Building the Kantorovich potential of four electrons on 13 sites of a honeycomb lattice

A finite lattice model has four electrons, at most one per site. Along two unit vectors at 60°, the sites are A (3,0), B (4,0), C (6,0), D (1,1), E (2,1), F (4,1), G (5,1), H (2,2), J (3,2), K (0,3), L (1,3), M (3,3), P (2,4):

     A B   C
  D E   F G
     H J
  K L   M
       P

The softened Coulomb pair energy 120/√(r² + 1) is rounded to w = 85, 60, 54, 42, 38, 33, 32, 29, 27, 26, 23 at squared distances r² = 1, 3, 4, 7, 9, 12, 13, 16, 19, 21, 27. The mean occupations are ρ = A 0.4, B 0.4, C 0.2, D 0.4, E 0.4, F 0.4, G 0.2, H 0.4, J 0.2, K 0.4, L 0.2, M 0.2, P 0.2. A plan is a mixture of configurations (lists of occupied sites) with these means, and V is the least mean repulsion of any plan. No quantum state with these occupations has less.

The pair energies are
   B  C  D  E  F  G  H  J  K  L  M  P
A 85 38 60 85 60 42 60 54 38 42 38 32
B    54 42 60 85 60 54 60 32 38 42 33
C       26 32 60 85 33 42 23 27 38 29
D          85 38 29 60 42 60 54 33 32
E             54 38 85 60 54 60 42 38
F                85 60 85 33 42 60 42
G                   42 60 27 33 54 38
H                      85 60 85 60 54
J                         42 60 85 60
K                            85 38 42
L                               54 60
M                                  85

Given any potential u on the sites, call a configuration's repulsion minus its sum of u its net energy. If c is the lowest of the 715 net energies, averaging gives V ≥ c + Σ u_i ρ_i. Start from the Fermi–Amaldi potential, 3/4 of Σ_{j≠i} w_ij ρ_j, rounded: u = A 153, B 150, C 113, D 136, E 167, F 155, G 137, H 168, J 174, K 122, L 157, M 141, P 123. The lowest is ACJL, with c = 263 − 153 − 113 − 174 − 157 = −334, so V ≥ −334 + 589.4 = 255.4.

If every lowest configuration has at most k electrons in a set S, but ρ(S) > k, raising u on S by δ gains δ(ρ(S) − k), until a fuller configuration ties. Each step scans many sets for an S with a large gain. It lists the configurations that are lowest, then one that ties with them soonest and its present net energy.
1. S = ABDEFHKP has ρ = 3 but gets 1 from ACJL. ACJK has 2 there, at 237 − 153 − 113 − 174 − 122 = −325, so δ = 9. Now u = (162, 159, 113, 145, 176, 164, 137, 177, 174, 131, 157, 141, 132), c = −343, V ≥ 273.4.
2. S = ABCDEFHM has ρ = 2.8 but gets at most 2 from ACJK, ACJL, ADGP, AGKP. ADFP has 3 there, at 264 − 162 − 145 − 164 − 132 = −339, so δ = 4. Now u = (166, 163, 117, 149, 180, 168, 137, 181, 174, 131, 157, 145, 132), c = −351, V ≥ 276.6.
3. S = ABEFHJ has ρ = 2.2 but gets at most 2 from ACJK, ACJL, ADFP, ADGP, BDLM, BEKM. BEJK has 3 there, at 308 − 163 − 180 − 174 − 131 = −340, so δ = 11. Now u = (177, 174, 117, 149, 191, 179, 137, 192, 185, 131, 157, 145, 132), c = −373, V ≥ 278.8.
4. S = CDFGHKLM has ρ = 2.4 but gets at most 2 from ACJK, ACJL, ADFP, BEJK, BEKM. BDHM has 3 there, at 291 − 174 − 149 − 192 − 145 = −369, so δ = 4. Now u = (177, 174, 121, 153, 191, 183, 141, 196, 185, 135, 161, 149, 132), c = −381, V ≥ 280.4.
5. S = BFGJ has ρ = 1.2 but gets 1 from ACJK, ACJL, ADFP, BDHM, BEKM, CEFL. BEGL has 2 there, at 289 − 174 − 191 − 141 − 161 = −378, so δ = 3. Now u = (177, 177, 121, 153, 191, 186, 144, 196, 188, 135, 161, 149, 132), c = −384, V ≥ 281.
6. S = DEFGHJK has ρ = 2.4 but gets at most 2 from ACJK, ACJL, ADFP, BDHM, BEGL, BEKM, CEFL. AFHK has 3 there, at 311 − 177 − 186 − 196 − 135 = −383, so δ = 1. Now u = (177, 177, 121, 154, 192, 187, 145, 197, 189, 136, 161, 149, 132), c = −386, V ≥ 281.4.

The lowest configurations can now be mixed into ρ, and such a plan attains the bound:
probability | configuration | repulsion | sum of u
0.2 | ADFP | 60 + 60 + 32 + 38 + 32 + 42 = 264 | 650
0.2 | AGHK | 42 + 60 + 38 + 42 + 27 + 60 = 269 | 655
0.2 | BDHM | 42 + 54 + 42 + 60 + 33 + 60 = 291 | 677
0.2 | BEJK | 60 + 60 + 32 + 60 + 54 + 42 = 308 | 694
0.2 | CEFL | 32 + 60 + 27 + 54 + 60 + 42 = 275 | 661
Hence V = 0.2·264 + 0.2·269 + 0.2·291 + 0.2·308 + 0.2·275 = 281.4, which is 111.72 below the mean field, Σ_{i<j} w_ij ρ_i ρ_j = 393.12. Relative to that 111.72, the gap was 23% initially, 7.2% after step 1, 2.3% after step 3 and 0.36% after step 5.

Since c doesn't depend on ρ, the same u is a tangent bound for every other density:
charge moved | tangent bound | exact | an optimal plan
0.2 from A to B | 281.4 + 0.2·0 = 281.4 | 281.6 | 0.2 AFKP + 0.2 BDGH + 0.2 BDHM + 0.2 BEJK + 0.2 CEFL
0.2 from B to J | 281.4 + 0.2·12 = 283.8 | 285.6 | 0.2 ADFP + 0.2 AFHK + 0.2 BDHM + 0.2 CEJL + 0.2 EGJK
0.4 from F to P | 281.4 − 0.4·55 = 259.4 | 267.1 | 0.2 BDHP + 0.1 ACHP + 0.1 ADJP + 0.1 ADLM + 0.1 AGHK + 0.1 BEKP + 0.1 BELM + 0.1 CEJK + 0.1 EGKP
0.4 from K to L | 281.4 + 0.4·25 = 291.4 | 293 | 0.2 ADFL + 0.2 AFHP + 0.2 BDHM + 0.2 BEGL + 0.2 CEJL